Weighted clusters for the transverse-field Ising antiferromagnet on the pendant-spin face-centred cubic lattice, J = (1, 1), h = 2.5

Spins 1/2 with Pauli matrices X, Y, Z sit on the infinite face-centred cubic lattice with one extra site hanging from every site. Its 3D cell has two sites (A, B), and A(1,0,0) is A shifted by (1,0,0) cells. Each cell's seven bonds form two symmetry classes:
class 1, J₁ = 1: A–A(1,0,0), A–A(0,1,0), A–A(0,0,1), A–A(1,−1,0), A–A(1,0,1), A–A(0,1,1) (making a connected net)
class 2, J₂ = 1: A–B (to the pendant sites, making dimers)
H = Σ J ZᵢZⱼ − h Σ Xᵢ counts each bond once, with h = 2.5. Bound the ground-state energy per site, e.

Bounds are rounded outwards (lower ones down, upper ones up). Gaps and percentages come from the printed numbers.

Let z₁, z₂ be the means of ⟨ZZ⟩ over each class and x(A), x(B) those of ⟨X⟩ over each letter's sites. Then e = 3z₁ + 0.5 z₂ − 1.25 x(A) − 1.25 x(B). A site's X term anticommutes with its half of its bonds, of norm 6.5 at an A site and 0.5 at a B site. Their squares add, so e ≥ −(1/2)√(2.5² + 6.5²) − (1/2)√(2.5² + 0.5²) ≥ −4.7569.

Any state bounds e from above. These repeat a unit along the given cell vectors, perhaps with commuting or disjoint gates on top, so that interval arithmetic can evaluate them on the infinite lattice.
optimized unit | repeated by | e ≤
four unentangled spins | (1,0,0) (1,−1,1) (0,1,1) | −2.7033
four spins with 14 commuting gates exp(−iθSᶻSᶻ), one a bond, in local axes | (1,0,0) (1,−1,1) (0,1,1) | −2.7407
one 16-site cluster | (2,0,0) (1,0,2) (1,−2,0) | −2.7250
one 16-site cluster joined by two 4-site gates | (2,0,0) (1,0,2) (1,−2,0) | −2.7332

For Anderson's cluster bound, spread one cell's total couplings, 6 for z₁, 1 for z₂, −2.5 for x(A) and −2.5 for x(B), over the matching terms in a cluster, to make an operator W. Averaged over its symmetry copies, ⟨W⟩ = 2e in the ground state, so e ≥ λ/2 for its lowest eigenvalue λ. The weights can be tuned, and other terms added with weights that cancel over equivalent places, since neither changes that average. These are six of 41 clusters tried with tuned weights, each the best trade-off of bound and simplicity in its size range, except III, picked as a weaker contrast:
I, a class-1 tetrahedron with one of its 28 neighbours: A, A(1,0,0), A(0,1,0), A(0,0,−1), B(1,0,0)
II, a class-1 bond with five of its 20 neighbours: A, A(1,0,0), B, A(0,1,0), A(0,0,−1), A(1,−1,0), A(1,0,1)
III, a class-1 tetrahedron with four of its 28 neighbours: A, A(1,0,0), A(0,1,0), A(0,0,−1), B, B(1,0,0), B(0,1,0), B(0,0,−1)
IV, a class-1 bond with seven of its 20 neighbours: A, A(1,0,0), B, A(0,1,1), A(0,−1,−1), A(0,1,0), A(0,0,−1), A(1,−1,0), A(1,0,1)
V, a class-1 tetrahedron with seven of its 28 neighbours: A, A(1,0,0), A(0,1,0), A(0,0,−1), B(1,0,0), A(1,1,0), A(1,−1,0), A(1,0,1), A(1,0,−1), A(1,1,1), A(1,−1,−1)
VI, A with its 13 neighbours: A, B, A(1,0,0), A(−1,0,0), A(0,1,0), A(0,−1,0), A(0,0,1), A(0,0,−1), A(1,−1,0), A(−1,1,0), A(1,0,1), A(−1,0,−1), A(0,1,1), A(0,−1,−1)

The table has certified lower bounds on e, with the number of free weights in brackets. The gap is from a row's best bound to the best trial state's energy, relative to that energy's magnitude, 2.7407.
cluster | sites | bonds by class | equal weights | tuned weights | added pair terms | added three-site terms | gap | seconds
I | 5 | 6+1 | −3.0485 | −3.0281 (2) | −3.0276 (4) | −3.0273 (9) | 10% | <0.1
II | 7 | 11+1 | −3.1023 | −2.9716 (5) | −2.9034 (14) | −2.8978 (52) | 5.7% | 0.6
III | 8 | 6+4 | −3.0238 | none free | none free | none free | 10% | <0.1
IV | 9 | 17+1 | −3.0792 | −2.9425 (8) | −2.8992 (30) | −2.8870 (145) | 5.3% | 7
V | 11 | 24+1 | −3.0122 | −2.8990 (7) | −2.8804 (23) | −2.8755 (161) | 4.9% | 46
VI | 14 | 36+1 | −2.9535 | −2.8640 (2) | −2.8508 (4) | not run | 4.0% | 21
On VI, tuned weights close 42% of the gap from −2.9535 and added pair terms 6.2%. The 7 sites of II beat the 8 of III by 0.126.

Number the sites of VI from 1 to 14. Each row's terms share its weight evenly.
for | terms | equal weight | mean in a ground state of that W | tuned weight
z₁ | 1–3, 1–4, 1–5, 1–6, 1–7, 1–8, 1–9, 1–10, 1–11, 1–12, 1–13, 1–14 | 2 | −0.124 | 3.7
z₁ | 3–5, 3–8, 3–9, 3–11, 4–6, 4–7, 4–10, 4–12, 5–8, 5–10, 5–13, 6–7, 6–9, 6–14, 7–11, 7–13, 8–12, 8–14, 9–11, 9–14, 10–12, 10–13, 11–13, 12–14 | 4 | −0.230 | 2.3
z₂ | 1–2 | 1 | −0.353 | 1
x(A) | 1 | −5/26 | 0.753 | −1.5
x(A) | 3, 4, 5, 6, 7, 8, 9, 10, 11, 12, 13, 14 | −30/13 | 0.824 | −1
x(B) | 2 | −2.5 | 0.935 | −2.5
Equal weights let z₁ be −0.230 on 3–5 but −0.124 on the equivalent 1–3. Tuning gives these two terms the weights 0.096 and 0.31, and both means become −0.181 in a mixture of the tuned W's lowest states. With these rounded weights, interval Cholesky factorization proves W ≥ −5.7289, so e ≥ −2.8645. The table's −2.8640 comes from a separate certificate, with the weights tuned to seven decimals.

That optimum still tells apart operators that the lattice makes equivalent. Added terms equalize the set below, the best of up to four tried, using one of the two further free weights.
added terms | mean beforehand | weight
Y₁Y₃, Y₁Y₅, Y₁Y₇, Y₁Y₉, Y₁Y₁₁, Y₁Y₁₃, Y₁Y₄, Y₁Y₆, Y₁Y₈, Y₁Y₁₀, Y₁Y₁₂, Y₁Y₁₄ | 0.112 | −0.7
Y₃Y₁₁, Y₄Y₆, Y₄Y₇, Y₄Y₁₀, Y₃Y₅, Y₅Y₁₃, Y₆Y₇, Y₆Y₉, Y₇Y₁₁, Y₇Y₁₃, Y₃Y₈, Y₅Y₈, Y₃Y₉, Y₉Y₁₁, Y₅Y₁₀, Y₁₀Y₁₃, Y₄Y₁₂, Y₈Y₁₂, Y₁₀Y₁₂, Y₁₂Y₁₄, Y₁₁Y₁₃, Y₆Y₁₄, Y₈Y₁₄, Y₉Y₁₄ | 0.175 | 0.7
The six earlier weights are now 3.6, 2.4, 1, −1.5, −1, −2.5. With this rounding, W ≥ −5.7046, so e ≥ −2.8523, a gain of 0.0122. The table's −2.8508 comes from a separate certificate, with all four free weights tuned to seven decimals.

The best lower bound is the table's entry for VI with added pair terms, whose certificate isn't printed. So −2.8508 ≤ e ≤ −2.7407, which is 0.0374 to 0.1475 below the unentangled state's −2.7033.
uncertified mean | optimum of cluster VI | best trial state | difference × coefficient in e
z₁ | −0.1791 | −0.1883 | −0.0276
z₂ | −0.2672 | −0.2598 | 0.0037
x(A) | 0.7823 | 0.6785 | 0.1298
x(B) | 0.9616 | 0.9582 | 0.0043
The last column adds up to 0.1102, which differs from cluster VI's gap of 0.1101 owing to rounding.

Retuning cluster V, without added terms, at other values of h gives these bounds, beside its uncertified means:
h | e ≥ | z₁ | z₂ | x(A) | x(B)
1 | −1.7774 | −0.31 | −0.67 | 0.31 | 0.73
1.5 | −2.0877 | −0.26 | −0.48 | 0.55 | 0.87
2 | −2.4730 | −0.22 | −0.35 | 0.71 | 0.93
3 | −3.3463 | −0.17 | −0.22 | 0.84 | 0.97
3.5 | −3.8061 | −0.15 | −0.19 | 0.88 | 0.98
4.5 | −4.7478 | −0.13 | −0.14 | 0.91 | 0.99
Used as a trial state at another h, the original ground state has energy e + (−0.5 x(A) − 0.5 x(B))(h − 2.5), which can't be below that row's bound. Since e ≤ −2.7407, h = 1.5 gives 0.5 x(A) + 0.5 x(B) ≥ (−2.0877 + 2.7407)/1 ≥ 0.653.